H₆⁵⁺ as a triangle with its edges' midpoints: a lower bound from the local energy, built term by term

An electron moves around these fixed nuclei, with positions (x, y, z) in bohr:
  1: charge 1 at (2.08, 0, 0)
  2: charge 1 at (−1.04, 1.8, 0)
  3: charge 1 at (−1.04, −1.8, 0)
  4: charge 1 at (0.52, 0.9, 0)
  5: charge 1 at (−1.04, 0, 0)
  6: charge 1 at (0.52, −0.9, 0)
E is the ground-state energy. In atomic units, without the constant repulsion between the nuclei, H = −∇²/2 + V, where V is the sum over the nuclei of −(charge)/(distance from the nucleus). Write Δ for ∇².
A variational calculation with many Gaussians gives E ≈ −3.2980 (computed). The task is to prove a lower bound without a basis set.

Terms that are alike share a coefficient, and are written as sums:
  Σ is over all the nuclei
  Σ_A is over nuclei 1, 2 and 3
  Σ_B is over nuclei 4, 5 and 6
  Σ_K is over the pairs (1, 4), (1, 6), (2, 4), (2, 5), (3, 5) and (3, 6), 1.8 apart
  Σ_L is over the pairs (4, 5), (4, 6) and (5, 6), 1.8 apart
  Σ_T is over the triples (1, 4, 6), (2, 4, 5) and (3, 5, 6)
Inside a sum, a, b and d are the electron's distances from the first, second and third nucleus. So |∇a| = 1 and Δa = 2/a, and c = ∇a·∇b is the cosine of the angle between the directions to the two nuclei. Also r² = x² + y² + z².

The local energy of φ = exp(−S) is
  W = Hφ/φ = V + ΔS/2 − |∇S|²/2.
For any state ψ, integration by parts gives ⟨ψ|H − W|ψ⟩ = ∫|∇ψ − ψ∇φ/φ|²/2 ≥ 0, so E ≥ inf W (Barta's inequality). Here S must be finite inside the region. It may have cusps, but no kink across a surface, which would add a delta function to W. W is concave in the coefficients of S, so optimizing them is a convex problem with one constraint for each configuration, and only a few constraints are active. Adding a multiple of f to S changes W at the rate Δf/2 − ∇S·∇f. It can raise the best bound by at most its coefficient times the sum of these rates, weighted by the active constraints' Lagrange multipliers. Limits are for ε → 0⁺. Where W diverges, the constraint is that its leading coefficient is not negative, and the rates are those of that coefficient. The rates use the printed coefficients. Multipliers and optimized values are only computed. The multipliers add up to 1, apart from those where W diverges, and negligible ones are left out. “Proved” means that W ≥ the bound was verified for all configurations by interval arithmetic on boxes, with 1/r as a coordinate far away, and with each pole bounded through its coefficient. Proved bounds are rounded down, and the gaps and their percentages come from the bounds and E as printed.

Start with S = α Σ_A(a) + β Σ_B(a), a product of orbitals on all the nuclei. W's poles at the nuclei must not be negative, so α ≥ 1 and β ≥ 1. But far away all the ∇a are parallel, so |∇S|² tends to at least 36, and the best bound is only −18. S needs each cusp only near its own nucleus.

Each new term comes from a scan of simple ones, with additive constants sized from the variational calculation. Every candidate in turn is added, with all the coefficients roughly optimized, and one is picked by how close its bound comes to the computed E, with a penalty for a long formula. The other candidates shown are sampled afterwards, favouring those that gain, but leaving out any that beat it or nearly tie. Pairs of the candidates shown are tried too, though some may be skipped. A pair is kept only if it looks clearly better than those tried that include the term picked and have no tiny coefficient. The search also tries dropping a term that it added earlier. These tries are reported only when they are adopted.

Round 1. About 130 candidates are tried for a term γf, including these:
  f = ln(0.7 Σ_A(exp(−1.2a)) + Σ_B(exp(−1.2a))).
  f = (x³ − 3xy²)/(1 + r²)², Δf = −36x³/(1 + r²)³ + 108xy²/(1 + r²)³ + 24r²x³/(1 + r²)⁴ − 72r²xy²/(1 + r²)⁴.
  f = Σ_B(ln(3 + a²)), Δf = Σ_B(6/(3 + a²) − 4a²/(3 + a²)²).
  f = Σ_L(ln(3 + (a − b)²)), Δf = Σ_L(4(a − b)/(a(3 + (a − b)²)) − 4(a − b)/(b(3 + (a − b)²)) + 4(1 − c)/(3 + (a − b)²) + 8(a − b)²(c − 1)/(3 + (a − b)²)²).
  f = Σ_L(ln(1 + ab)), Δf = Σ_L(2a/(b(1 + ab)) + 2b/(a(1 + ab)) + 2c/(1 + ab) − a²/(1 + ab)² − b²/(1 + ab)² − 2abc/(1 + ab)²).
With all the coefficients optimized again:
  f | best γ | bound
  ln(0.7 Σ_A(exp(−1.2a)) + Σ_B(exp(−1.2a))) | −1.1 | −3.39
  (x³ − 3xy²)/(1 + r²)² | no gain (meaning under about 1% of what is left to gain)
  Σ_B(ln(3 + a²)) | no gain
  Σ_L(ln(3 + (a − b)²)) | −0.82 | −5.21
  Σ_L(ln(1 + ab)) | 0.98 | −3.99
Keep ln(0.7 Σ_A(exp(−1.2a)) + Σ_B(exp(−1.2a))), so that S = α Σ_A(a) + β Σ_B(a) + γ ln(0.7 Σ_A(exp(−1.2a)) + Σ_B(exp(−1.2a))).
With γ = −1.07, β = 0.16 and α = 0.09, E ≥ −3.399 is proved, which leaves a gap of 0.10 to the computed E.

Round 2. About 110 candidates are tried for a term δf, including these:
  f = Σ_T(abd/(a + b + d)²).
  f = ln(2 Σ_A(exp(−2a)) + Σ_B(exp(−2a))).
  f = (x³ − 3xy²)/(3 + r²)², Δf = −36x³/(3 + r²)³ + 108xy²/(3 + r²)³ + 24r²x³/(3 + r²)⁴ − 72r²xy²/(3 + r²)⁴.
  f = Σ_B(ln(1 + a)), Δf = Σ_B(2/(a(1 + a)) − 1/(1 + a)²).
  f = ln(2 Σ_A(exp(−1.2a)) + Σ_B(exp(−1.2a))).
  f = Σ_B(1/(0.3 + a²)), Δf = Σ_B(8a²/(0.3 + a²)³ − 6/(0.3 + a²)²).
With all the coefficients optimized again:
  f | best δ | bound
  Σ_T(abd/(a + b + d)²) | −0.34 | −3.382
  ln(2 Σ_A(exp(−2a)) + Σ_B(exp(−2a))) | 0.18 | −3.359
  (x³ − 3xy²)/(3 + r²)² | 0.16 | −3.374
  Σ_B(ln(1 + a)) | −0.28 | −3.365
  ln(2 Σ_A(exp(−1.2a)) + Σ_B(exp(−1.2a))) | 0.26 | −3.371
  Σ_B(1/(0.3 + a²)) | 0.015 | −3.384
Keep ln(2 Σ_A(exp(−2a)) + Σ_B(exp(−2a))), so that S = α Σ_A(a) + β Σ_B(a) + γ ln(0.7 Σ_A(exp(−1.2a)) + Σ_B(exp(−1.2a))) + δ ln(2 Σ_A(exp(−2a)) + Σ_B(exp(−2a))).
With δ = 0.18, γ = −1.5, β = 0.067 and α = 0.16, E ≥ −3.361 is proved, which leaves a gap of 0.063.
At the optimum, the active constraints are:
  (1) (0.28, 0.48, 0.62), 0.79 from nucleus 4: multiplier 0.56
  (2) (−1.43, 0, 0), 0.39 from nucleus 5: multiplier 0.28
  (3) (−0.7, 1.2, 0.6), 0.91 from nucleus 2: multiplier 0.16

Round 3. About 110 candidates are tried for a term ηf, including these:
  f = Σ_T(1/(a + b + d)).
  f = z²/(1 + r²), Δf = 2/(1 + r²) − 14z²/(1 + r²)² + 8r²z²/(1 + r²)³.
  f = Σ_L(ln(0.3 + (a − b)²)), Δf = Σ_L(4(a − b)/(a(0.3 + (a − b)²)) − 4(a − b)/(b(0.3 + (a − b)²)) + 4(1 − c)/(0.3 + (a − b)²) + 8(a − b)²(c − 1)/(0.3 + (a − b)²)²).
  f = ln(Σ(1/(2 + a))), for which, with m for the sum, ∇m = Σ((−1/(2 + a)²)∇a), Δm = Σ(2/(2 + a)³ − 2/(a(2 + a)²)) and Δf = Δm/m − |∇m|²/m².
  f = ln(Σ(a)), for which, with m for the sum, ∇m = Σ((1)∇a), Δm = Σ(2/a) and Δf = Δm/m − |∇m|²/m².
  f = Σ_K(b/(3 + a)), Δf = Σ_K(2/(b(3 + a)) − 2b/(a(3 + a)²) − 2c/(3 + a)² + 2b/(3 + a)³).
With all the coefficients optimized again:
  f | rates at (1), (2), (3) | weighted sum | best η | bound
  Σ_T(1/(a + b + d)) | 0.046, 0.22, 0.086 | 0.10 | 0.25 | −3.341
  z²/(1 + r²) | −0.69, 0.33, −0.059 | −0.30 | −0.0092 | −3.357
  Σ_L(ln(0.3 + (a − b)²)) | 1.6, −1.8, 4.0 | 1.0 | 0.0031 | −3.357
  ln(Σ(1/(2 + a))) | 0.00018, 0.053, 0.040 | 0.021 | 1.5 | −3.338
  ln(Σ(a)) | 0.082, −0.24, −0.097 | −0.037 | −0.30 | −3.353
  Σ_K(b/(3 + a)) | 0.21, −0.32, −0.39 | −0.034 | −0.32 | −3.350
Keep ln(Σ(1/(2 + a))), so that S = α Σ_A(a) + β Σ_B(a) + γ ln(0.7 Σ_A(exp(−1.2a)) + Σ_B(exp(−1.2a))) + δ ln(2 Σ_A(exp(−2a)) + Σ_B(exp(−2a))) + η ln(Σ(1/(2 + a))).
With η = 1.5, δ = 0.12, γ = −1.513, β = 0.132 and α = 0.198, E ≥ −3.34 is proved, which leaves a gap of 0.042.
At the optimum, the active constraints are:
  (1) (−0.62, 1.07, 0.65), 1.1 from nucleus 2: multiplier 0.44
  (2) (0, 0, 0.6), 1.2 from nuclei 4, 5 and 6: multiplier 0.37
  (3) (−1.6, 0, 0), 0.56 from nucleus 5: multiplier 0.19
  (4) (0.52 + ε, 0.9, 0), on nucleus 4: εW → β − 0.852γ − 1.71δ − 0.143η − 1 (to three digits), multiplier 0.34

Round 4. About 90 candidates are tried for a term ζf, including these:
  f = Σ_L(1/(a² + b²)), Δf = Σ_L(−12/(a² + b²)² + 8a²/(a² + b²)³ + 8b²/(a² + b²)³ + 16abc/(a² + b²)³).
  f = Σ_K(b/(3 + a)).
  f = Σ_L((a − b)²), Δf = Σ_L(12 − 4a/b − 4b/a − 4c).
  f = ln(0.5 Σ_A(exp(−2a)) + Σ_B(exp(−2a))).
  f = Σ_T(ln(a + b + d)).
  f = Σ_L((a − b)⁴), Δf = Σ_L(8(a − b)³/a − 8(a − b)³/b + 24(1 − c)(a − b)²).
One more from the sample is left out, because its weighted sum of rates is unreliable.
With all the coefficients optimized again:
  f | rates at (1), (2), (3), (4) | weighted sum | best ζ | bound
  Σ_L(1/(a² + b²)) | 0.51, −0.11, 0.71, 0 | 0.32 | no gain
  Σ_K(b/(3 + a)) | −0.35, 0.31, −0.71, 0.42 | −0.031 | −0.050 | −3.337
  Σ_L((a − b)²) | 1.4, 6.8, −7.5, −7.2 | −0.74 | −0.0038 | −3.336
  ln(0.5 Σ_A(exp(−2a)) + Σ_B(exp(−2a))) | 1.09, 0.800, 0.218, −1.85 | 0.19 | 0.053 | −3.330
  Σ_T(ln(a + b + d)) | −0.42, 0.27, −1.3, 0.56 | −0.14 | −0.035 | −3.336
  Σ_L((a − b)⁴) | 5.0, 0.0000067, −46, −47 | −23 | −0.00093 | −3.320
Keep Σ_L((a − b)⁴), so that S = α Σ_A(a) + β Σ_B(a) + γ ln(0.7 Σ_A(exp(−1.2a)) + Σ_B(exp(−1.2a))) + δ ln(2 Σ_A(exp(−2a)) + Σ_B(exp(−2a))) + η ln(Σ(1/(2 + a))) + ζ Σ_L((a − b)⁴).
With ζ = −0.0009, η = 1.44, δ = 0.1, γ = −1.402, β = 0.1419 and α = 0.212, E ≥ −3.321 is proved, which leaves a gap of 0.023.

So far, S = 0.212 Σ_A(a) + 0.1419 Σ_B(a) − 1.402 ln(0.7 Σ_A(exp(−1.2a)) + Σ_B(exp(−1.2a))) + 0.1 ln(2 Σ_A(exp(−2a)) + Σ_B(exp(−2a))) + 1.44 ln(Σ(1/(2 + a))) − 0.0009 Σ_L((a − b)⁴)
gives E ≥ −3.321. The gap is 0.70% of the binding energy, −E.

The search went further. Those steps are left out, as each gained little or was not proved, but they did lead to a better bound. The best one proved is E ≥ −3.3162, which leaves a gap of 0.018, and comes from
  S = 0.215 Σ_A(a) + 0.143 Σ_B(a) − 1.394 ln(0.7 Σ_A(exp(−1.2a)) + Σ_B(exp(−1.2a))) + 0.09 ln(2 Σ_A(exp(−2a)) + Σ_B(exp(−2a))) + 1.52 ln(Σ(1/(2 + a))) − 0.0012 Σ_L((a − b)⁴) + 0.002 Σ_L((a − b)²) + 0.0011 Σ_B(1/(0.3 + a²)).